Lower bounds from spin-reflection positivity for a complete bipartite graph of 2 and 4 sites in the extended Hubbard model

The six sites have one orbital each, and the eight bonds are 2–3, 1–3, 1–4, 1–5, 1–6, 2–4, 2–5 and 2–6. The Hamiltonian is H = −t Σ hᵢⱼ + U Σ nᵢ↑nᵢ↓ + V Σ (nᵢ − 1)(nⱼ − 1), where hᵢⱼ = Σσ (c†ᵢσ cⱼσ + h.c.) hops along a bond. Here t = 1, U = 12 and V = 3 on the bonds, so energies are in units of t.

E(M) is the lowest energy of this finite lattice model with six electrons and Sᶻ = M, that is, with total spin at least M. We certify these energies and the spin gap.

Bounds are rounded outwards (lower ones down, upper ones up), unless marked ≈. Differences and percentages come from the printed numbers.

Sites 3, 4, 5 and 6 form one sublattice, against two in the other, and we start from half the difference, M = 1. Exchange particles and holes for the down spins, with a sign on one sublattice. A state becomes a 15×15 matrix W, indexed by the occupations a of four up electrons and b of four down holes. H acts as L(W) = TW + WT + D∘W, where T is the spinless hopping, ∘ multiplies entries, and D(a, b) = ½Σᵢⱼ Vᵢⱼ(aᵢ − bᵢ)(aⱼ − bⱼ) with Vᵢᵢ = 12. Moving one electron from site 1 to 3 costs D = 12 − 3 = 9. The matrix V has no eigenvalue below 3.51, so the cross term −a·Vb is minus a Gram matrix.

Replacing a Hermitian W by |W| can't raise that term and changes no other, so some lowest state has W₀ ⪰ 0 (Lieb). If W ≻ 0 and L(W) ⪰ eW, then E(1) tr(W₀W) = tr(W₀L(W)) ≥ e tr(W₀W). This matrix form of Barta's bound needs only 15×15 factorizations for 225 amplitudes. The one-electron levels are ±2.828 and 0 (four times). W = 1 has L(W) = 2T, so the lowest four give e ≈ 2×(−2.828) = −5.656. The best determinant found gives −1.64853 and a converged Lanczos vector −1.93443. Errors below are measured from the latter, as shares of the correlation energy between the two, 0.28590.

The matrix exp(−βT) is a projected spin-density-wave state, and multiplying its entries by exp(−gD), a Jastrow factor, keeps it positive. With tr W² = 1 and δ = 10⁻⁷ added to the diagonal, the largest e and the Rayleigh quotient bracket E(1) (a dash is below −100):

β | g = 0 | g = 0.05 | g = 0.1 | g = 0.2 | g = 0.3
0.1 | [−3.5, −1.28] | [−4.3, −0.9] | [−4.8, −0.6] | [−5.3, −0.2] | [−5.5, −0.1]
0.2 | [−3.1, −1.72] | [−3.2, −1.47] | [−4.1, −1.09] | [−5.0, −0.5] | [−5.4, −0.2]
0.3 | [−8.8, −1.52] | [−2.57, −1.72] | [−3.5, −1.42] | [−4.8, −0.7] | [−5.3, −0.3]
0.5 | [−33, −0.3] | [−7.1, −1.63] | [−2.87, −1.72] | [−4.5, −1.00] | [−5.2, −0.4]
1 | [–, 1.8] | [−17, −0.8] | [−3.8, −1.72] | [−4.4, −1.31] | [−5.3, −0.6]
2 | [–, 2.6] | [−20, −0.4] | [−5.1, −1.62] | [−4.5, −1.39] | [−5.3, −0.6]

The best lower bound here, at β = 0.3 and g = 0.05, errs by 222%, and the best upper bound, at β = 0.5 and g = 0.1, by 75%. Lanczos vectors grown from W = 1 needn't be positive, so δ is tuned for their lower bounds.

steps | least eigenvalue of W | δ | E(1) ≥ | error | E(1) ≤ | error
4 | 0.1 | 0.03 | −2.54 | 212% | −1.753 | 63%

After 8 Lanczos steps, W's eigenvalues begin 0.810, 0.240, 0.240, 0.240 and 0.175. With δ = 10⁻⁷ it proves −1.93445 ≤ E(1) ≤ −1.93443, in <0.01 s. Other sectors go the same way.

M | size of W | free electrons | E(M) ≥ | E(M) ≤ | E(M) − E(M − 1)
0 | 20 | −5.656 | −1.9345 | −1.9344 | –
1 | 15 | −5.656 | −1.9345 | −1.9344 | [−0.0001, 0.0001]
2 | 6 | −5.656 | −1.3549 | −1.3548 | [0.5795, 0.5797]
3 | 1 | 0.000 | 0.0000 | 0.0000 | [1.3548, 1.3549]

So E(1) belongs to a triplet, no state lies more than 0.0001 below it, and the lowest state of higher spin is 0.5795 to 0.5797 above it, against 0.000 for free electrons.